Lehmann's bounds on four ¹A₁ levels of Li₂H⁵⁺ (isosceles triangle with apex angle 120°, R = 0.6 bohr)

Two electrons move in the continuum around fixed nuclei: Li(1) and Li(2) are each a distance R from H, at an angle of 120°, where R = 0.6. In atomic units Ĥ = h₁ + h₂ + 1/r₁₂, with h = −∇²/2 − 3/r_Li(1) − 1/r_H − 3/r_Li(2). Energies omit the nuclear repulsion, 2·3/0.6 + 9/1.039 ≈ 18.66. The point group is C2v, with Li(1) at (0, 0.52, −0.04), H at (0, 0, 0.26) and Li(2) at (0, −0.52, −0.04). In the sector ¹A₁ (totally symmetric), the levels are E₀ ≤ E₁ ≤ …, with each multiplet counted once. Enclose the lowest few together.

Energy bounds are rounded outwards (lower ones and ρ down, upper ones up), and certified gaps are rounded up. Heights above E₀ and their percentages come from the printed bounds.

The states of h below −1.27 are counted by the eigenvalues above 1 of its Birman–Schwinger kernel. Expanding that in 1950 Sturmians, with a bound on the rest, shows that eigenvalue number 30 is at most 0.958, so there are only 29: 12×a₁ + 7×b₂ + 7×b₁ + 3×a₂. Gaussian orbitals |i⟩ approximate those, and 3×a₁ + 2×b₂ + a₂ + b₁ more allow for correlation. Bounds on their residuals prove h ≥ Σ eᵢ|i⟩⟨i| − 1.27(1 − P), where P projects on all 36. These are the main ones used below, with their radius about the centre of charge, their mean inverse distance from each kind of centre (which shows where they sit) and their e:

orbital | √⟨r²⟩ | ⟨1/r_Li(1)⟩ | ⟨1/r_H⟩ | e
1a₁ | 0.612 | 2.06 | 2.05 | −9.968
1b₂ | 0.753 | 2.21 | 1.48 | −7.769
2a₁ | 1.03 | 1.11 | 1.42 | −4.702
3a₁ | 1.5 | 0.88 | 0.98 | −3.706
4a₁ | 1.3 | 1.10 | 0.99 | −3.295
5a₁ | 1.8 | 0.64 | 0.68 | −2.464
6a₁ | 2.3 | 0.57 | 0.66 | −2.281

Without repulsion a configuration has its bare energy, the sum of its e. A state with an electron outside P is only known to lie above −9.968 − 1.27 = −11.238, a ceiling on every bound from these orbitals. Bazley's projection restores part of the repulsion: by Cauchy–Schwarz, 1/r₁₂ is at least the operator that is (Q r₁₂ Q)⁻¹ on a set Q of configurations and 0 elsewhere, so that replacement lowers every level.

Alone in Q, a configuration is lifted by 1/⟨r₁₂⟩, which is less than its true ⟨1/r₁₂⟩, while the others stay at their bare energies. The lowest few are:

sector | configuration | bare | ⟨r₁₂⟩ | bare + 1/⟨r₁₂⟩ | ⟨1/r₁₂⟩
¹A₁ | (1a₁)² | −9.968 − 9.968 = −19.936 | 0.7883 | −18.67 | 1.68
¹A₁ | (1b₂)² | −7.769 − 7.769 = −15.538 | 0.9500 | −14.49 | 1.55
¹A₁ | 1a₁ 2a₁ | −9.968 − 4.702 = −14.670 | 1.032 | −13.70 | 1.27
¹A₁ | 1a₁ 3a₁ | −9.968 − 3.706 = −13.674 | 1.483 | −13.00 | 0.946
¹A₁ | 1a₁ 4a₁ | −9.968 − 3.295 = −13.263 | 1.309 | −12.50 | 1.05
¹A₁ | 1a₁ 5a₁ | −9.968 − 2.464 = −12.432 | 1.781 | −11.87 | 0.667
¹A₁ | 1a₁ 6a₁ | −9.968 − 2.281 = −12.249 | 2.210 | −11.80 | 0.609

That projection supplies a ρ ≤ Eₙ. Take the lowest n Ritz functions ψ of K correlated Gaussians, with upper bounds λ and residuals r = (Ĥ − λ)ψ. If their matrix of (Ĥ − x)(Ĥ − ρ) has k negative eigenvalues, then at least k levels lie between x and ρ, so Eₙ₋ₖ > x. That is Lehmann's bound. Even with half its kinetic energy, h is certified to stay above −14.5. So with T the electrons' kinetic energy and any s > 0, Ĥ + c ≥ (T + s)/2 for c = 29 + s/2. Dividing the product by Ĥ + c gives a weighted bound, in which (ρ + c)μ takes the place of ‖r‖² when x is near λ, for a certified μ ≥ 2⟨r|(T + s)⁻¹|r⟩. For comparison, "one by one" estimates the gap from applying that to single functions from the top down, each taking as its ρ the better of the result for the level above and Bazley's bound on it.

¹A₁ has 15·16/2 (a₁⊗a₁) + 9·10/2 (b₂⊗b₂) + 8·9/2 (b₁⊗b₁) + 4·5/2 (a₂⊗a₂) = 211 configurations. With Q made from the lowest orbitals:

orbitals | size of Q | E₀ ≥ | E₁ ≥ | E₂ ≥ | E₃ ≥ | E₄ ≥
1 | 1 | −18.668 | −15.538 | −14.670 | −13.674 | −13.263
2 | 2 | −18.601 | −14.670 | −14.385 | −13.674 | −13.263
3 | 4 | −18.594 | −14.385 | −13.694 | −13.674 | −13.263
4 | 5 | −18.588 | −14.384 | −13.694 | −13.674 | −13.263
6 | 12 | −18.555 | −14.350 | −13.688 | −12.965 | −12.439
9 | 18 | −18.549 | −14.324 | −13.674 | −12.952 | −12.438
13 | 34 | −18.545 | −14.323 | −13.637 | −12.950 | −12.438
29 | 140 | −18.532 | −14.304 | −13.621 | −12.922 | −12.403
32 | 175 | −18.487 | −14.248 | −13.608 | −12.873 | −12.358
36 | 211 | −18.450 | −14.188 | −13.561 | −12.858 | −12.355

Take n = 4, ρ = −12.355, s = 5 and c = 31.5. In brackets is each Ritz value's gap to its weighted lower bound, with both rounded outwards:

K | λ₀ | λ₁ | λ₂ | λ₃ | seconds
8 | −18.218 (5.972) | −13.800 (9.934) | −12.936 (6.297) | −12.621 (6.330) | 0.6
16 | −18.301 (0.572) | −13.963 (3.224) | −13.380 (2.947) | −12.743 (3.520) | 1.4
32 | −18.357 (0.086) | −14.064 (0.562) | −13.456 (0.994) | −12.794 (1.582) | 3.1
64 | −18.366 (0.020) | −14.073 (0.099) | −13.486 (0.222) | −12.814 (0.326) | 7.9
128 | −18.3680 (0.0029) | −14.076 (0.014) | −13.491 (0.037) | −12.817 (0.057) | 24
256 | −18.36837 (0.00035) | −14.0767 (0.0018) | −13.4920 (0.0054) | −12.8180 (0.0076) | 83

At K = 256, the certified gaps compare with the estimates from the matrix's diagonal alone:

level | ‖r‖²/(ρ − λ) | unweighted gap | μ(ρ + c)/(ρ − λ) | weighted gap | one by one
E₀ | 1.42/6.01337 ≈ 0.24 | 0.25 | 0.000109·19.145/6.01337 ≈ 0.00035 | 0.00035 | 0.00044
E₁ | 1.93/1.7217 ≈ 1.1 | 1.2 | 0.000153·19.145/1.7217 ≈ 0.0017 | 0.0018 | 0.0048
E₂ | 1.68/1.1370 ≈ 1.5 | 1.6 | 0.000320·19.145/1.1370 ≈ 0.0054 | 0.0054 | 0.0090
E₃ | 0.924/0.4630 ≈ 2.0 | 2.0 | 0.000181·19.145/0.4630 ≈ 0.0075 | 0.0076 | 0.0075

level | leading configurations (uncertified) | best enclosure | height above E₀
E₀ | (1a₁)² 98% | [−18.36872, −18.36837] | —
E₁ | (1b₂)² 93% | [−14.0785, −14.0767] | [4.28987, 4.29202] (±0.025%)
E₂ | 1a₁ 2a₁ 95% | [−13.4974, −13.4920] | [4.87097, 4.87672] (±0.059%)
E₃ | 1a₁ 3a₁ 93% | [−12.8256, −12.8180] | [5.54277, 5.55072] (±0.072%)